Free energy of the three-state Potts antiferromagnet in a field on the edge-decorated triangular lattice

The infinite edge-decorated triangular lattice has sites A, B, C and D in each cell (x,y). The bonds are A–B, A–B(−1,0), B–C, B–C(1,−1), B–D, B–D(0,−1) and their translates, where a bare letter means cell 0. Each site has a colour a, b or c. δᵢⱼ is 1 for equal colours, uᵢ is 1 for colour a, and both are otherwise 0. The Boltzmann weight has a factor (1/3)^δᵢⱼ for each bond and (2/3)^uᵢ for each site. Z sums these weights on a box of N sites with free boundaries. Bound p = lim (ln Z)/N, which is −βf per site.

Bounds are rounded outwards (lower ones down, upper ones up), and the gaps between them come from the printed numbers.

Give the states a, b, c independent probabilities (1/15, 7/15, 7/15) on A, C and D; (9/11, 1/11, 1/11) on B. By Gibbs–Bogoliubov, p is at least any state's entropy plus its mean log weight, here 0.81894 + (23/110) ln(1/3) + (14/55) ln(2/3), so p ≥ 0.4860.

Order the sites by y, then x, then letter, and write the weight as a product of one factor W per site, which depends on that site and on a few earlier ones, its shield. Summing over the last site turns its W into a number R(shield), and so on backwards, so each site multiplies Z by between min R and max R. Moving a positive factor from some sites in one W to their translates in another leaves p unchanged, and can make R more even. Each site is numbered 0, and its shield 1, 2, … is the first k of its list, but always includes those before the semicolon, with which it interacts.
A: B(−1,0); C(1,−1), D(0,−1), D(−1,0), C(2,−1), D(1,−1), C(3,−1)
B: A, C(1,−1), D(0,−1); D(−1,0), C(2,−1), D(1,−1), C(3,−1)
C: B; D(−1,0), C(−1,0), D(−2,0), C(2,−1), D(1,−1), C(−2,0)
D: B; C, D(−1,0), C(2,−1), D(1,−1), C(3,−1), D(2,−1)
Shield states are listed up to exchanging b and c.

With nothing moved, only the sites that interact with site 0 matter.
A: W = (1/3)^δ₀₁ · (2/3)^u₀, so R(a) = 2/9 + 2 = 20/9, R(b) = 2/3 + 1/3 + 1 = 2.
B: W = (1/3)^(δ₀₁ + δ₀₂ + δ₀₃) · (2/3)^u₀, so R(aaa) = 2/81 + 2 = 164/81, R(aab) = R(aba) = R(baa) = 2/27 + 1/3 + 1 = 38/27, R(abb) = R(bab) = R(bba) = 2/9 + 1/9 + 1 = 4/3, R(abc) = R(bac) = R(bca) = 2/9 + 2×1/3 = 8/9, R(bbb) = 2/3 + 1/27 + 1 = 46/27, R(bbc) = R(bcb) = R(bcc) = 2/3 + 1/9 + 1/3 = 10/9.
C: W = (1/3)^δ₀₁ · (2/3)^u₀, so R(a) = 2/9 + 2 = 20/9, R(b) = 2/3 + 1/3 + 1 = 2.
D: W = (1/3)^δ₀₁ · (2/3)^u₀, so R(a) = 2/9 + 2 = 20/9, R(b) = 2/3 + 1/3 + 1 = 2.
Hence 2 × 8/9 × 2 × 2 ≤ e^(4p) ≤ 20/9 × 164/81 × 20/9 × 20/9, and 0.490 ≤ p ≤ 0.776.

At k = 1, move factors from 1 of A to 0 of B; 1 of C to 0 of B and 1 of D to 0 of B.
A: W = (1/3)^δ₀₁ · (2/3)^u₀ · (7/8)^u₁, so R(a) = 7/36 + 2×7/8 = 35/18, R(b) = 2/3 + 1/3 + 1 = 2.
B: W = (1/3)^(δ₀₁ + δ₀₂ + δ₀₃) · (2/3)^u₀ · (8/7)^(3u₀), so R(aaa) = 0.037 + 2 = 2.037, R(aab) = R(aba) = R(baa) = 0.111 + 0.333 + 1 = 1.444, R(abb) = R(bab) = R(bba) = 0.332 + 0.111 + 1 = 1.443, R(abc) = R(bac) = R(bca) = 0.33171 + 2×0.33333 ≈ 0.9984, R(bbb) = 0.995 + 0.037 + 1 = 2.032, R(bbc) = R(bcb) = R(bcc) = 0.9951 + 0.1111 + 0.3333 ≈ 1.440.
C: W = (1/3)^δ₀₁ · (2/3)^u₀ · (7/8)^u₁, so R(a) = 7/36 + 2×7/8 = 35/18, R(b) = 2/3 + 1/3 + 1 = 2.
D: W = (1/3)^δ₀₁ · (2/3)^u₀ · (7/8)^u₁, so R(a) = 7/36 + 2×7/8 = 35/18, R(b) = 2/3 + 1/3 + 1 = 2.
Hence, rounding outwards, 35/18 × 0.9983 × 35/18 × 35/18 ≤ e^(4p) ≤ 2 × 2.037 × 2 × 2, and 0.498 ≤ p ≤ 0.698.

At k = 2, move factors from 2,3 of B to 0,2 of C; 1 of A to 0 of B; 1 of C to 0 of B; 2 of C to 0 of D and 1 of D to 0 of B.
A: W = (1/3)^δ₀₁ · (2/3)^u₀ · (8/9)^u₁, so R(aa) = R(ab) = 16/81 + 2×8/9 = 160/81, R(ba) = R(bb) = R(bc) = 2/3 + 1/3 + 1 = 2.
B: W = (1/3)^(δ₀₁ + δ₀₂ + δ₀₃) · (2/3)^u₀ · (5/7)^δ₂₃ · (9/8)^u₀ · (7/6)^u₀ · (8/7)^u₀, so R(aaa) = R(bbb) = 5/189 + 2×5/7 = 275/189, R(abb) = R(baa) = R(bcc) = 5/21 + 5/63 + 5/7 = 65/63, R(abc) = R(bac) = R(bca) = 3×1/3 = 1, and otherwise R = 13/9.
C: W = (1/3)^δ₀₁ · (2/3)^u₀ · (7/5)^δ₀₂ · (6/7)^u₁ · (14/13)^u₂, so R(aa) = R(bb) = 56/195 + 2×12/13 = 32/15, R(ab) = 4/21 + 6/5 + 6/7 = 236/105, R(ba) = 196/195 + 14/39 + 14/13 = 476/195, R(bc) = 2/3 + 1/3 + 7/5 = 12/5.
D: W = (1/3)^δ₀₁ · (2/3)^u₀ · (13/14)^u₀ · (7/8)^u₁, so R(aa) = R(ab) = 13/72 + 2×7/8 = 139/72, R(ba) = R(bb) = R(bc) = 13/21 + 1/3 + 1 = 41/21.
Hence 160/81 × 1 × 32/15 × 139/72 ≤ e^(4p) ≤ 2 × 275/189 × 476/195 × 41/21, and 0.524 ≤ p ≤ 0.658.

Next, arbitrary moved factors are optimized for each side separately, the lower one by a local search. The upper bound is then the Markov entropy decomposition, which replaces the entropy per site by that of a site given its shield. Gaps are relative to Δ = p − 0.4142, the gain over uniformly random states, which is 0.186 at the midpoint of the best bounds.
k | shield states | p ≥ | p ≤ | gap/Δ | time
1 | 20 | 0.550 | 0.690 | 75% | 0.2 s
2 | 29 | 0.557 | 0.644 | 47% | 0.2 s
3 | 56 | 0.581 | 0.618 | 20% | 0.2 s
4 | 164 | 0.586 | 0.615 | 16% | 0.3 s
5 | 488 | 0.590 | 0.608 | 9.7% | 0.7 s
6 | 1,460 | 0.5980 | 0.6023 | 2.3% | 4 s
7 | 4,376 | 0.5982 | 0.6020 | 2.0% | 29 s

The Bethe approximation, 0.5994, is not excluded by the bounds. At k = 5, the upper bound is 0.776 with nothing moved, 0.690 with one-site factors, 0.615 with pairs and 0.608 with triples, as with all factors.

The local distribution that attains the k = 7 upper bound has, uncertified, ⟨δᵢⱼ⟩ = 0.134 and ⟨uᵢ⟩ = 0.273, against 0.139 and 0.255 in the product state. With the weight (2/3)^(uᵢ) changed to w^(uᵢ), the bounds on p are these.
w | product state ≥ | k = 5 ≥ | k = 5 ≤
1/3 | 0.322 | 0.425 | 0.446
1/2 | 0.415 | 0.516 | 0.535
3/5 | 0.459 | 0.562 | 0.580
2/3 | 0.486 | 0.590 | 0.608
3/4 | 0.516 | 0.622 | 0.641
4/5 | 0.533 | 0.641 | 0.660
7/8 | 0.556 | 0.667 | 0.687